Random springs in a harmonic square lattice: the zero-point energy

Atoms of mass 1 on the infinite square lattice have one displacement x each. A site has 4 neighbours. A bond costs ½K(x_i − x_j)², with K = 1, and each site has a tether ½x². Independently, with probability 1/2, each bond has its stiffness multiplied by 1/9.
Bound the quantum ground-state energy per atom, e, with ħ = 1.

Bounds and ranges, including those in percent, are rounded outwards (lower ends down, upper ends up). Gaps and other percentages come from the printed bounds.

Let ξ = 1 or 1/9 be the factor on a bond's stiffness, so that ξ_k = ⟨ξᵏ⟩ = 5/9, 41/81, 365/729, 3281/6561. With D the force-constant matrix in mass-weighted coordinates, e = ½ tr √D per atom. This is 1.092269 to 1.092270 if every ξ = 1, and 0.599116 to 0.599117 if every ξ = 1/9. It is jointly concave in the ξ's and, as a trace norm, jointly convex in their square roots. By Jensen's inequality, the uniform crystal with ξ = 5/9 gives e ≤ 0.8829, and that with ξ = 4/9 = ⟨√ξ⟩² gives e ≥ 0.8217. Raising one ξ lowers D^(−1/2), and with it the slope of e in any other, so e is also concave in the probability. Two pure domains thus give e ≥ 1/2 × 1.092269 + 1/2 × 0.599116 ≥ 0.8456.

At most μ₀ = 1 mode per atom can have ω > 0. The moments μ_k = tr Dᵏ per atom are sums over closed walks on the springs. Staying on one has the weight K(1/m_i + 1/m_j), and stepping to another at the same atom ±K/m (a tether is a spring with one end fixed). Using one bond j times brings a factor ξ_j:
μ₁ = 1 + 4ξ₁ = 29/9
μ₂ = 1 + 8ξ₁ + 8ξ₂ + 12ξ₁² = 1069/81
μ₃ = 1 + 12ξ₁ + 24ξ₂ + 36ξ₁² + 16ξ₃ + 72ξ₁ξ₂ + 24ξ₁³ = 46145/729
μ₄ = 1 + 16ξ₁ + 48ξ₂ + 72ξ₁² + 64ξ₃ + 288ξ₁ξ₂ + 96ξ₁³ + 32ξ₄ + 192ξ₁ξ₃ + 108ξ₂² + 312ξ₁²ξ₂ + 32ξ₁⁴ = 732143/2187

Now 2e sums ω over the modes, and μ_k sums ω²ᵏ. By Hölder's inequality, e ≤ ½√(μ₀μ₁) ≤ 0.8976 and e ≥ ½√(μ₁³/μ₂) ≥ 0.7960. Polynomials that are nonnegative for ω ≥ 0 and have no odd power beyond ω, summed over the modes, do better:
(ω − 1.5)²(ω − 2.5)²(ω² + 8ω + 19.75) = ω⁶ − 20.75ω⁴ + 238.1875ω² − 480ω + 277.734375 ≥ 0, so 960e ≤ 277.734375μ₀ + 238.1875μ₁ − 20.75μ₂ + μ₃, or e ≤ 0.8695.
ω(ω − 1.5)²(ω − 2.5)²(316ω³ + 2528ω² + 7201ω + 7680) = 316ω⁸ − 5597ω⁶ + 36387.25ω⁴ − 129135.9375ω² + 108000ω ≥ 0, so 216000e ≥ 129135.9375μ₁ − 36387.25μ₂ + 5597μ₃ − 316μ₄, or e ≥ 0.8536.

Such polynomials with n double roots need the moments up to μ_2n, and the best roots are Gauss nodes. The moments are exact, from an expansion in the fluctuations of ξ with the listed number of terms.
n | μ_2n/μ_(2n−1) | terms | e ≥ | e ≤ | gap/upper bound | seconds from n − 1 to n
2 | 5.29 | 111 | 0.8548 | 0.8689 | 1.6% | 0.002
3 | 5.89 | 819 | 0.86470 | 0.86698 | 0.26% | 0.004
4 | 6.25 | 5708 | 0.86635 | 0.86678 | 0.050% | 0.02
5 | 6.49 | 38428 | 0.866662 | 0.866749 | 0.010% | 0.1
6 | 6.67 | 253320 | 0.866725 | 0.866744 | 0.0022% | 1
7 | 6.80 | 1647180 | 0.866738 | 0.866743 | 0.00058% | 12
In all, 0.866738 ≤ e ≤ 0.866743.

The random mixture lies 2.488% to 2.490% above two pure domains. At other probabilities, with n = 6:
probability | μ₁ | μ₂ | e ≥ | e ≤ | excess over domains
0.1 | 209/45 | 25.460 | 1.050113 | 1.050137 | 0.686% to 0.689%
0.25 | 37/9 | 1661/81 | 0.984256 | 0.984279 | 1.576% to 1.579%
0.75 | 7/3 | 191/27 | 0.738563 | 0.738574 | 2.236% to 2.239%
0.9 | 1.8 | 893/225 | 0.656269 | 0.656274 | 1.208% to 1.210%